Testing eleven moments of two boson modes

The a are boson annihilation operators. Does any state have these means?
  (a) ⟨a₁⟩ = −0.4, ⟨a₂³⟩ = 0, ⟨a₁†a₁⟩ = 1.55, ⟨a₂†a₂⟩ = 0.55, ⟨a₂†²a₁⟩ = −0.1, ⟨a₂†³a₁⟩ = 0.9, ⟨a₂†a₁a₂⟩ = −1, ⟨a₂†²a₁²⟩ = 0.6, ⟨a₂†²a₂²⟩ = 0.6, ⟨a₂†a₁a₂²⟩ = 0.2, ⟨a₁†a₂†a₁a₂⟩ = 0.85
  (b) ⟨a₁⟩ = −0.2, ⟨a₂³⟩ = 0.2, ⟨a₁†a₁⟩ = 0.15, ⟨a₂†a₂⟩ = 0.55, ⟨a₂†²a₁⟩ = 0, ⟨a₂†³a₁⟩ = −0.2, ⟨a₂†a₁a₂⟩ = 0.2, ⟨a₂†²a₁²⟩ = 0.1, ⟨a₂†²a₂²⟩ = 0.2, ⟨a₂†a₁a₂²⟩ = 0, ⟨a₁†a₂†a₁a₂⟩ = 0.05
  (c) ⟨a₁⟩ = 0.46, ⟨a₂³⟩ = 0, ⟨a₁†a₁⟩ = 1.64, ⟨a₂†a₂⟩ = 0.4, ⟨a₂†²a₁⟩ = 0.3, ⟨a₂†³a₁⟩ = 0.2, ⟨a₂†a₁a₂⟩ = −0.32, ⟨a₂†²a₁²⟩ = −0.2, ⟨a₂†²a₂²⟩ = 0.1, ⟨a₂†a₁a₂²⟩ = 0.2, ⟨a₁†a₂†a₁a₂⟩ = 0.16
  (d) ⟨a₁⟩ = 0.26, ⟨a₂³⟩ = −0.2, ⟨a₁†a₁⟩ = 0.68, ⟨a₂†a₂⟩ = 0.88, ⟨a₂†²a₁⟩ = −0.1, ⟨a₂†³a₁⟩ = 0.2, ⟨a₂†a₁a₂⟩ = 0.16, ⟨a₂†²a₁²⟩ = −0.4, ⟨a₂†²a₂²⟩ = 0.1, ⟨a₂†a₁a₂²⟩ = −0.3, ⟨a₁†a₂†a₁a₂⟩ = 0.14

(a) For A = x₁·a₂† + x₂·a₁†a₂ + x₃·a₂†a₁ + x₄·a₂² with real x, every state has ⟨A†A⟩ = xᵀMx ≥ 0. Here Mᵢⱼ is the real part of ⟨Oᵢ†Oⱼ⟩, for the operators O in A. The given means are real, so the adjoint of each operator has the same mean:
  M₁₁ = 1 + ⟨a₂†a₂⟩; M₁₂ = ⟨a₂†²a₁⟩; M₁₃ = ⟨a₁⟩ + ⟨a₂†a₁a₂⟩; M₁₄ = ⟨a₂³⟩
  M₂₂ = ⟨a₂†a₂⟩ + ⟨a₁†a₂†a₁a₂⟩; M₂₃ = ⟨a₂†²a₁²⟩; M₂₄ = ⟨a₂†a₁a₂²⟩
  M₃₃ = ⟨a₁†a₁⟩ + ⟨a₁†a₂†a₁a₂⟩; M₃₄ = ⟨a₂†³a₁⟩
  M₄₄ = ⟨a₂†²a₂²⟩
With the given numbers, M = [[1.55, −0.1, −1.4, 0], [−0.1, 1.4, 0.6, 0.2], [−1.4, 0.6, 2.4, 0.9], [0, 0.2, 0.9, 0.6]]. No principal 2 × 2 minor is negative. Completing squares,
  20xᵀMx = (1/3)(2x₂ + 9x₃ + 6x₄)² + (1/21)(−28x₁ + 6x₂ + 21x₃)² + (1/2751)(63x₁ + 262x₂)² − (3056/393)x₁².

The squared forms are independent, so a negative coefficient makes xᵀMx negative for some x, and no state has these means. For example, A = a₂† + a₂†a₁ − a₂² demands 1 + 2⟨a₁⟩ + ⟨a₁†a₁⟩ + ⟨a₂†a₂⟩ + 2⟨a₂†a₁a₂⟩ − 2⟨a₂³⟩ − 2⟨a₂†³a₁⟩ + ⟨a₁†a₂†a₁a₂⟩ + ⟨a₂†²a₂²⟩ ≥ 0, but 1 + 2·(−0.4) + 1.55 + 0.55 + 2·(−1) − 2·0.9 + 0.85 + 0.6 = −0.05.

(b) With the given numbers, M = [[1.55, 0, 0, 0.2], [0, 0.6, 0.1, 0], [0, 0.1, 0.2, −0.2], [0.2, 0, −0.2, 0.2]]. Completing squares,
  20xᵀMx = (1/3)(6x₂ + x₃)² + (1/33)(11x₃ − 12x₄)² + (1/31)(31x₁ + 4x₄)² − (300/341)x₄².

No state has these means: A = a₂† − 4a₂†a₁ + a₁†a₂ − 4a₂² demands 1 − 8⟨a₁⟩ + 16⟨a₁†a₁⟩ + 2⟨a₂†a₂⟩ − 8⟨a₂†a₁a₂⟩ + 2⟨a₂†²a₁⟩ − 8⟨a₂³⟩ − 8⟨a₂†a₁a₂²⟩ + 32⟨a₂†³a₁⟩ − 8⟨a₂†²a₁²⟩ + 17⟨a₁†a₂†a₁a₂⟩ + 16⟨a₂†²a₂²⟩ ≥ 0, but 1 − 8·(−0.2) + 16·0.15 + 2·0.55 − 8·0.2 − 8·0.2 + 32·(−0.2) − 8·0.1 + 17·0.05 + 16·0.2 = −0.25.

(c) With the given numbers, M = [[1.4, 0.3, 0.14, 0], [0.3, 0.56, −0.2, 0.2], [0.14, −0.2, 1.8, 0.2], [0, 0.2, 0.2, 0.1]]. Completing squares,
  50xᵀMx = 5(2x₂ + 2x₃ + x₄)² + (1/8)(15x₁ + 8x₂ − 30x₃)² + (1/2680)(335x₁ + 506x₃)² − (46242/335)x₃².

No state has these means: A = a₂† − a₂†a₁ − 2a₁†a₂ + 4a₂² demands 1 − 2⟨a₁⟩ + ⟨a₁†a₁⟩ + 5⟨a₂†a₂⟩ − 2⟨a₂†a₁a₂⟩ − 4⟨a₂†²a₁⟩ + 8⟨a₂³⟩ − 16⟨a₂†a₁a₂²⟩ − 8⟨a₂†³a₁⟩ + 4⟨a₂†²a₁²⟩ + 5⟨a₁†a₂†a₁a₂⟩ + 16⟨a₂†²a₂²⟩ ≥ 0, but 1 − 2·0.46 + 1.64 + 5·0.4 − 2·(−0.32) − 4·0.3 − 16·0.2 − 8·0.2 + 4·(−0.2) + 5·0.16 + 16·0.1 = −0.04.

(d) With the given numbers, M = [[1.88, −0.1, 0.42, −0.2], [−0.1, 1.02, −0.4, −0.3], [0.42, −0.4, 0.82, 0.2], [−0.2, −0.3, 0.2, 0.1]]. Completing squares,
  50xᵀMx = 5(−2x₁ − 3x₂ + 2x₃ + x₄)² + (1/6)(−35x₁ + 6x₂ + 10x₃)² + (1/39)(298x₁ + 13x₃)² − (62587/26)x₁².

No state has these means: A = a₂† − a₂†a₁ + a₁†a₂ + 4a₂² demands 1 − 2⟨a₁⟩ + ⟨a₁†a₁⟩ + 2⟨a₂†a₂⟩ − 2⟨a₂†a₁a₂⟩ + 2⟨a₂†²a₁⟩ + 8⟨a₂³⟩ + 8⟨a₂†a₁a₂²⟩ − 8⟨a₂†³a₁⟩ − 2⟨a₂†²a₁²⟩ + 2⟨a₁†a₂†a₁a₂⟩ + 16⟨a₂†²a₂²⟩ ≥ 0, but 1 − 2·0.26 + 0.68 + 2·0.88 − 2·0.16 + 2·(−0.1) + 8·(−0.2) + 8·(−0.3) − 8·0.2 − 2·(−0.4) + 2·0.14 + 16·0.1 = −0.52.